A wire network of five cells at flux 1/6 per square

· · 1 · ·
2 1 1 1 ·
2 1 1 1 3
· 4 4 5 ·

Equal digits mark the unit squares of one cell, and thin wires follow the cells' outlines. With f = 1/6 flux quanta per square, bound the lowest eigenvalue λ of (−i d/ds − a)², where a is the vector potential along a wire and junctions are Kirchhoff. In a superconductor, λ sets the Little–Parks shift of Tc.

Bounds are rounded outwards (lower ones down, upper ones up). Percentages come from the printed bounds.

From the picture's lower left corner, the junctions are at A(1, 3), B(4, 2), C(1, 1), D(3, 1), E(4, 1), F(3, 0). A ring of length P whose flux is δ from an integer costs at least (2πδ/P)². Share out each wire's kinetic energy among rings:

cells enclosed | wires | P | flux | level | share | share×level ≥
2 | AC AC′ | 6 | 1/3 | π²/81 | 1/4 | 0.0304
3 | BE BE′ | 4 | 1/6 | π²/144 | 1/2 | 0.0342
5 | DE DF EF | 4 | 1/6 | π²/144 | 1/4 | 0.0171
1, 2 | AB AC′ BE CD DE | 14 | 3/2 | π²/196 | 1/4 | 0.0125
1, 4 | AB AC BE CF DE DF | 14 | 3/2 | π²/196 | 1/4 | 0.0125
4, 5 | CD CF DE EF | 8 | 1/2 | π²/64 | 1/4 | 0.0385
1, 3, 5 | AB AC BE′ CD DF EF | 16 | 3/2 | π²/256 | 1/2 | 0.0192

No wire's shares may exceed 1 in all, and each wire collects share×level from every ring through it. The phase θ is for later.

wire | cells beside it | ℓ | θ = 2πf∫x dy | share used | cost per probability
AB | 1 | 6 | −5π/3 | 1 | 0.0125 + 0.0125 + 0.0192 = 0.0442
AC | 1, 2 | 2 | −2π/3 | 1 | 0.0304 + 0.0125 + 0.0192 = 0.0621
AC′ | 2 | 4 | 0 | 1/2 | 0.0304 + 0.0125 = 0.0429
BE | 1, 3 | 1 | −4π/3 | 1 | 0.0342 + 0.0125 + 0.0125 = 0.0592
BE′ | 3 | 3 | −5π/3 | 1 | 0.0342 + 0.0192 = 0.0534
CD | 1, 4 | 2 | 0 | 1 | 0.0125 + 0.0385 + 0.0192 = 0.0702
CF | 4 | 3 | −π/3 | 1/2 | 0.0125 + 0.0385 = 0.0510
DE | 1, 5 | 1 | 0 | 1 | 0.0171 + 0.0125 + 0.0125 + 0.0385 = 0.0806
DF | 4, 5 | 1 | −π | 1 | 0.0171 + 0.0125 + 0.0192 = 0.0488
EF | 5 | 2 | −4π/3 | 1 | 0.0171 + 0.0385 + 0.0192 = 0.0748

The cheapest wire bounds the whole, so λ ≥ 0.0429, set by AC′. From above, London's trial state has constant modulus. If its phase winds (2, 0, 0, 0, 0) times around the cells, its loop currents 2πj obey Kirchhoff's equations, with lengths as resistances and winding − flux as the source:

12j₁ − 2j₂ − j₃ − 2j₄ − j₅ = 2 − 7/6
−2j₁ + 6j₂ = −1/3
−j₁ + 4j₃ = −1/6
−2j₁ + 6j₄ − j₅ = −1/3
−j₁ − j₄ + 4j₅ = −1/6

Thus j ≈ (0.04945, −0.03907, −0.02930, −0.04587, −0.04077), and Σj×(right side) ≈ 0.08120. Times 4π², over the total length 25, this gives λ ≤ 0.1283. The windings (1, 0, 0, 0, 0) give the next-lowest value, 0.1308.

Solving on each wire gives an exact count. The levels below k² number Σ⌊kℓ/π⌋ plus the negative pivots of the Hermitian matrix with diagonal Σ cot kℓ and off-diagonals −Σexp(iθ)/sin kℓ.

Here every kℓ is below π, so only the pivots count.

k | pivots, A to F | count
0.2939 | 1.72, 3.33, 2.55, 6.83, 1.42, 0.012 | 0
0.294 | 1.72, 3.33, 2.54, 6.83, 1.42, −0.0020 | 1

The count gives 0.086377 ≤ λ ≤ 0.086436. The rings reach 50% of that upper bound, and London's exceeds it by 48%.

The three methods at this and other fields:

flux f | rings' bound, best shares | λ | London's bound | windings
1/16 | 0.0186 | 0.0387 to 0.0388 | 0.0426 | (1, 0, 0, 0, 0)
1/8 | 0.0260 | 0.0475 to 0.0476 | 0.0533 | (1, 0, 0, 0, 0)
1/6 | 0.0453 | 0.086377 to 0.086436 | 0.129 | (2, 0, 0, 0, 0)
3/16 | 0.0437 | 0.0906 to 0.0907 | 0.129 | (2, 0, 0, 0, 0)
1/4 | 0.0474 | 0.105 to 0.106 | 0.171 | (2, 0, 0, 1, 0)
3/8 | 0.0377 | 0.0878 to 0.0879 | 0.152 | (3, 1, 0, 1, 0)
1/2 | 0.0269 | 0.0530 to 0.0531 | 0.209 | (4, 1, 0, 1, 0)